Certifying the spin gap of the cation of oxamide in the Hubbard model

The neutral parent is C₂H₄N₂O₂, with the SMILES NC(=O)C(N)=O. Its six heavy atoms, numbered in that order, have one π orbital each, and the five bonds are 1–2–3, 4–5, 2–4 and 4–6. The Hamiltonian is H = −t Σ hᵢⱼ + Σ εᵢnᵢ + U Σ nᵢ↑nᵢ↓, where hᵢⱼ = Σσ (c†ᵢσ cⱼσ + h.c.) hops along a bond. Here t = 1 and U = 1.5, so energies are in units of t. The site energy εᵢ is −2.25 on nitrogens 1 and 5, −1 on oxygens 3 and 6, and 0 elsewhere.

For seven π electrons in this finite lattice model, E(S) is the lowest energy with total spin S. Which spin lies lowest, and by how much?

Bounds are rounded outwards (lower ones down, upper ones up). Gaps and percentages come from the rounded numbers.

The Hückel levels are −2.947, −2.588, −1.525, −1.299, 0.222 and 1.637, so seven free electrons leave an open shell, with one in the orbital at −1.299. Atom by atom, the frontier orbital is (0.20, −0.19, −0.65, 0.19, −0.20, 0.65) at −1.299.

S | multiplets | free electrons | E(S) ≤ (numerical eigenvector)
1/2 | 210 | −15.42 | −12.169
3/2 | 84 | −13.67 | −11.093
5/2 | 6 | −9.45 | −7.947

The trial states suggest Δ = E(3/2) − E(1/2) ≈ 1.076, but a positive lower bound on Δ needs a lower bound on E(3/2) above −12.169. We minimize ⟨H⟩ over moments for which ⟨A†B⟩ is a positive semidefinite matrix, and verify the dual solution in interval arithmetic. The sector enters as ⟨A†Z⟩ = 0 for Z = Σnᵢ − 7 and the total Sᶻ − S and S⁺, which annihilate a multiplet's top state. Moments are averaged over the symmetry (1↔5, 2↔4, 3↔6). Rung 0 draws A and B from 1, cᵢσ, nᵢ, nᵢ↑nᵢ↓, cᵢ↑cᵢ↓ and the spins Sᵢ, and each later rung adds a family, all together with adjoints, spin-rotated images and i ↔ j.

rung | added | moments | seconds | E(1/2) ≥ | E(3/2) ≥ | Δ ≥ | Δ ≤
0 | – | 117 and 117 | 0.2 | −13.179 | −11.908 | 0.261 | 2.086
1 | nᵢ↓cᵢ↑ on the 6 atoms | 165 and 165 | 0.2 | −12.306 | −11.140 | 1.029 | 1.213
2 | Sᶻᵢcⱼ↑ + S⁻ᵢcⱼ↓ on the 5 bonds | 292 and 292 | 0.6 | −12.218 | −11.106 | 1.063 | 1.125
3 | Sᶻᵢcₖ↑ + S⁻ᵢcₖ↓ on the 6 pairs i, k two bonds apart | 539 and 539 | 1.9 | −12.194 | −11.102 | 1.067 | 1.101
4 | c†ⱼ↓cᵢ↑cᵢ↓ on the 5 bonds | 748 and 748 | 3.5 | −12.187 | −11.099 | 1.070 | 1.094
5 | nᵢcⱼ↑ on the 5 bonds | 983 and 983 | 7.7 | −12.176 | −11.095 | 1.074 | 1.083

Rung 0 is the first to prove Δ > 0, and the last bracket is 0.84% as wide as the expected gap. For the other spins, a certified diagonalization gives E(5/2) ≥ −7.948. So the ground state is a doublet, and these bounds put every other spin at least 1.074 higher. Here the sectors are small enough for verified Cholesky factorizations of H − E. With the numerical eigenvectors they give −12.1693 ≤ E(1/2) ≤ −12.1692 and −11.0939 ≤ E(3/2) ≤ −11.0938, so 1.0753 ≤ Δ ≤ 1.0755. The differences of each rung's two lower bounds, 1.166, 1.112, 1.092, 1.088 and 1.081 from rung 1 on, are only estimates. At rung 5, a rotation-invariant mixture with only ⟨S²⟩ ≥ 15/4 has 465 moments and gives E(3/2) ≥ −11.545, a loss of 0.450. Keeping Sᶻ = 3/2 but dropping the condition on S⁺ gives −11.095, with no loss at these digits.

Some uncertified moments at rung 5, beside the symmetry-averaged trial states', are:

moment | S = 1/2, optimum | S = 1/2, trial | S = 3/2, optimum | S = 3/2, trial
⟨Sᶻ₁⟩ | 0.033 | 0.030 | 0.155 | 0.155
⟨Sᶻ₂⟩ | −0.012 | −0.013 | 0.155 | 0.155
⟨Sᶻ₃⟩ | 0.229 | 0.233 | 0.440 | 0.440
⟨h₁₂⟩ | 1.096 | 1.098 | 1.027 | 1.028
⟨h₂₃⟩ | 1.218 | 1.219 | 0.559 | 0.559
⟨h₂₄⟩ | 0.714 | 0.704 | 1.088 | 1.088
electrons per orbital at −2.947 | 1.975 | 1.976 | 1.974 | 1.974
electrons per orbital at −2.588 | 1.970 | 1.971 | 1.989 | 1.989
electrons per orbital at −1.525 | 1.946 | 1.950 | 1.012 | 1.011
electrons per orbital at −1.299 | 1.016 | 1.013 | 1.002 | 1.002
electrons per orbital at 0.222 | 0.074 | 0.070 | 1.004 | 1.004